The saturation field of the Hubbard model on the chain

Spin-½ electrons move on an infinite one-dimensional lattice. The bonds are j–(j+1). Each site has two bonds.

  H = −Σ_bonds t T_ij + Σ_sites (U/2) q_i²,

with T_ij = Σ_σ (c†_iσ c_jσ + h.c.) and q_i = n_i − 1. Here t = 1 and U = 4. There is n = 1 electron per site. A field adds −ω times the total Sᶻ. What is the least ω = ω_c at which the state with all spins up is a ground state?

Bounds are rounded outwards (lower ones down, upper ones up), and Lanczos's values of Δ up; a tiny safety margin can shift even round values. Percentages come from the printed bounds.

A lower bound on ω_c. The polarized state cannot hop, and is an eigenstate of H with energy 0 per site. If one flipped spin changes H by Δ, a dilute gas of them wins for ω < −Δ. Apply S⁻_i, summed over the cells R with phase exp(ikR) at k = π. Lanczos's recursion from this state has the diagonal elements 0, 4, 4, 4, 4 and squared couplings 8, 4, 4, 4. Two vectors give Δ = 2 − √(4 + 8) ≤ −1.4641, and further ones −1.6272, −1.6519 and −1.6560.
A larger basis has every configuration, up to translation, that H reaches in a few steps from a flip within one site. With 25 of them, the lowest Δ is about 0.000 at k = 0, −0.132 at π/6, −0.472 at π/3, −0.899 at π/2, −1.292 at 2π/3, −1.561 at 5π/6 and −1.657 at π. At k = π the proved bounds are:
steps | configurations | ω_c is at least
1 | 3 | 1.4641
2 | 5 | 1.6272
3 | 7 | 1.6519
4 | 9 | 1.6560
6 | 13 | 1.6568
Going on to 25 configurations adds nothing at this precision.
The flip can also fall apart. A hole at k = π changes H by at most 0.0000, and a distant down electron at k = 0 by at most 0.0000, which together prove nothing.

An upper bound. Spread the terms of one cell of H − ωSᶻ over equivalent places in a cluster operator h. The whole is then a positive sum of symmetric copies of h, so if all spins up is lowest in each, it is an exact ground state. The table has the least ω for which this was proved, with each type of term's total shared equally and with the shares optimized.
row | sites | bonds | equal weights | optimized | excess over 1.6568 | seconds
(a) | 0 1 | 1 | 2.473 | 2.473 | 49% | <0.1
(b) | 0 1 2 | 2 | 2.380 | 2.001 | 21% | <0.1
(c) | 0 1 2 3 | 3 | 2.268 | 1.807 | 9.1% | 0.1
(d) | 0 1 2 3 4 | 4 | 2.175 | 1.723 | 4.0% | 0.3
(e) | 0 1 2 3 4 5 | 5 | 2.102 | 1.688 | 1.9% | 0.8
(f) | 0 1 2 3 4 5 6 | 6 | 2.045 | 1.672 | 0.92% | 2

Row (a), with sites numbered from 1 as listed, has bonds 12. At ω = 2.48, take
  h = −T_12 + 2(q_1² + q_2²)/2 − 2.48(Sᶻ_1 + Sᶻ_2)/2.
All spins up has −1.24. With Sᶻ lower by ½, 1, 3/2, … the lowest levels exceed that by about 0.62, 0.004, 1.86, 2.48. So ω_c ≤ 2.48. The table's 2.473 has a separate certificate, not shown, with less rounded coefficients.

Row (b) has bonds 12 23. At ω = 2.01, take
  h = −(T_12 + T_23)/2 + 0.5(q_1² + q_3²)/2 + 1.5 q_2² − 1.007(Sᶻ_1 + Sᶻ_3)/2 − 1.003 Sᶻ_2.
All spins up has −1.005. The levels exceed that by about 0.22, 0.003, 0.38, 0.44, 1.64, 2.01. So ω_c ≤ 2.01. The table's 2.001 has a separate certificate.

Row (d) has bonds 12 23 34 45. At ω = 1.73, take
  h = −0.278(T_12 + T_45)/2 − 0.722(T_23 + T_34)/2 + 0.016(q_1² + q_5²)/2 + 1.1(q_2² + q_4²)/2 + 0.884 q_3² − 0.245(Sᶻ_1 + Sᶻ_5)/2 − 0.864(Sᶻ_2 + Sᶻ_4)/2 − 0.621 Sᶻ_3.
All spins up has −0.865. The levels exceed that by about 0.03, 0.001, 0.04, 0.05, 0.17, 0.23, 0.59, 0.70, 1.56, 1.73. So ω_c ≤ 1.73. The table's 1.723 has a separate certificate.

Row (e) has bonds 12 23 34 45 56. At ω = 1.69, take
  h = −0.169(T_12 + T_56)/2 − 0.5(T_23 + T_45)/2 − 0.331 T_34 − 0.01(q_1² + q_6²)/2 + 0.666(q_2² + q_5²)/2 + 1.344(q_3² + q_4²)/2 − 0.147(Sᶻ_1 + Sᶻ_6)/2 − 0.567(Sᶻ_2 + Sᶻ_5)/2 − 0.976(Sᶻ_3 + Sᶻ_4)/2.
All spins up has −0.845. The levels exceed that by about 0.01, 0.0005, 0.01, 0.02, 0.07, 0.11, 0.27, 0.33, 0.72, 0.81, 1.55, 1.69. So ω_c ≤ 1.69. The table's 1.688 has a separate certificate.

Row (f) is best, and equal weights reach only 2.045. Result: 1.6568 ≤ ω_c ≤ 1.672. So no larger complex can lie more than 0.0152 per flip below the best of the trial states. The upper bound comes from row (f), by a separate certificate that is not shown.